Closed-form bounds for a C₂₁H₁₅ radical with four hexagons in the Hubbard model

The molecule is C₂₁H₁₅, with the SMILES [CH2]c1ccc2c(C=C)cc3ccc4ccccc4c3c2c1. Its 21 carbons, numbered in that order, have one π orbital each, and the 24 bonds are 1–2–…–8, 9–10–…–21, 2–21, 5–20, 6–9, 10–19 and 13–18. The Hamiltonian is H = −t Σ hᵢⱼ + U Σ nᵢ↑nᵢ↓, where hᵢⱼ = Σσ (c†ᵢσ cⱼσ + h.c.) hops along a bond. Here t = 1 and U = 12, so energies are in units of t.

We bracket E₀, the lowest energy of this finite lattice model with 21 π electrons, from the bond graph and its spectrum. Working figures are rounded, while bounds come from interval arithmetic.

Bounds are rounded outwards (lower ones down, upper ones up), and working figures to the nearest. Gaps and percentages come from the printed bounds.

The graph is bipartite, with the 11 atoms 1, 3, 5, 7, 9, 11, 13, 15, 17, 19 and 21 on one sublattice and 10 on the other, so by Lieb's theorem the ground state has spin 1/2. Its adjacency matrix A has one zero eigenvalue, and the others are ±x, where y = x² solves y¹⁰ − 24y⁹ + 241y⁸ − … + 124 = 0. So x = 2.5379, 2.1927, 1.8848, 1.6517, 1.4565, 1.2129, 1.0928, 1, 0.6482 and 0.5137. Dropping the repulsion gives E₀ ≥ −2Σx ≥ −28.383.

At half filling the repulsion equals 6Σ(nᵢ − 1)². Shared equally among each atom's bonds, it leaves 24 dimers, whose lowest states are singlets at w/2 − √(w²/4 + 4), with w the mean of 12/degree over the two ends.

degrees | bonds | w | energy ≥
1 and 2 | 1 | 9 | −0.4245
1 and 3 | 1 | 8 | −0.4722
2 and 2 | 5 | 6 | −0.6056
2 and 3 | 11 | 5 | −0.7016
3 and 3 | 6 | 4 | −0.8285

These add up to −16.6133. Give each atom all of its repulsion and half of each hop. Its d neighbours act as one orbital with hopping √d/2, so that star's lowest energy is 3 − √(9 + d). With two of degree 1, 11 of degree 2 and eight of degree 3, E₀ ≥ −2×0.1623 − 11×0.3167 − 8×0.4642 = −7.5219.

Langer and Mattis's bound splits H − 63 by spin, into two copies of Tσ + 3Σsᵢ(nᵢσ − ½), where Tσ is one spin's hopping and sᵢ = 2nᵢ,−σ − 1 = ±1 is conserved. With s the diagonal matrix of those signs, each is at least −½tr√(A² + 9 − 3(As + sA)). Changing sign on one sublattice reverses only the last term, so by concavity it can be dropped:
E₀ ≥ 63 − tr√(A² + 9) ≈ 63 − 2(3.9295 + 3.7159 + 3.5429 + 3.4246 + 3.3349 + 3.2359 + 3.1928 + 3.1623 + 3.0692 + 3.0437) − 3 = −7.3034, and the certified bound is E₀ ≥ −7.304.

For upper bounds, let the two spins fill the negative levels of −A with opposite staggered potentials ±Δ. At Δ = 5.8, with ω = √(x² + Δ²), each eigenvalue ±x contributes −x²/ω to the hopping energy and Δ/ω to the total staggered moment.

x | eigenvalues | ω | x²/ω | Δ/ω
2.5379 | 2 | 6.3310 | 1.0174 | 0.9161
2.1927 | 2 | 6.2006 | 0.7754 | 0.9354
1.8848 | 2 | 6.0986 | 0.5825 | 0.9510
1.6517 | 2 | 6.0306 | 0.4524 | 0.9618
1.4565 | 2 | 5.9801 | 0.3547 | 0.9699
1.2129 | 2 | 5.9255 | 0.2483 | 0.9788
1.0928 | 2 | 5.9021 | 0.2023 | 0.9827
1.0000 | 2 | 5.8856 | 0.1699 | 0.9855
0.6482 | 2 | 5.8361 | 0.0720 | 0.9938
0.5137 | 2 | 5.8227 | 0.0453 | 0.9961
0.0000 | 1 | 5.8000 | 0.0000 | 1.0000

The hopping energy is −7.8404, and the moment per atom is m = 0.96868. Each atom's double occupancy is (1 − mᵢ²)/4, and uneven moments only lower the total, so this spin-density wave's repulsion is at most 63(1 − m²) ≈ 3.8845, and E₀ ≤ −3.955. A self-consistent unrestricted determinant reaches −3.960, with |n↑ − n↓| = 0.99 (1, 8), 0.97 (3, 4, 7, 9, 11, 12, 14, 15, 16, 17, 21) and 0.96 (2, 5, 6, 10, 13, 18, 19, 20) on the atoms in brackets.

A product of singlets puts the six-electron ground state on the hexagons {2, 3, 4, 5, 20, 21} and {10, 11, 12, 13, 18, 19} (at most −1.3998 each) and the two-electron one on 6–9, 7–8, 14–15 and 16–17 (6 − √40 = −0.3246 each), and leaves one electron on atom 1. The other eight bonds average to zero, so E₀ ≤ −4.097.

With the product of singlets, −7.304 ≤ E₀ ≤ −4.097, a gap of 78% of that state's binding energy from separate atoms. Redoing the closed-form constructions at other U gives:

U | E₀ ≥ | ≤ spin-density wave | ≤ product of singlets | gap to the best of these
0.5 | −26.021 | −25.763 | −21.612 | 1.0%
1 | −23.926 | −23.152 | −19.448 | 3.3%
2 | −20.437 | −18.014 | −15.763 | 13%
4 | −15.505 | −10.972 | −10.651 | 41%
8 | −10.074 | −5.854 | −5.984 | 68%
16 | −5.680 | −2.981 | −3.105 | 83%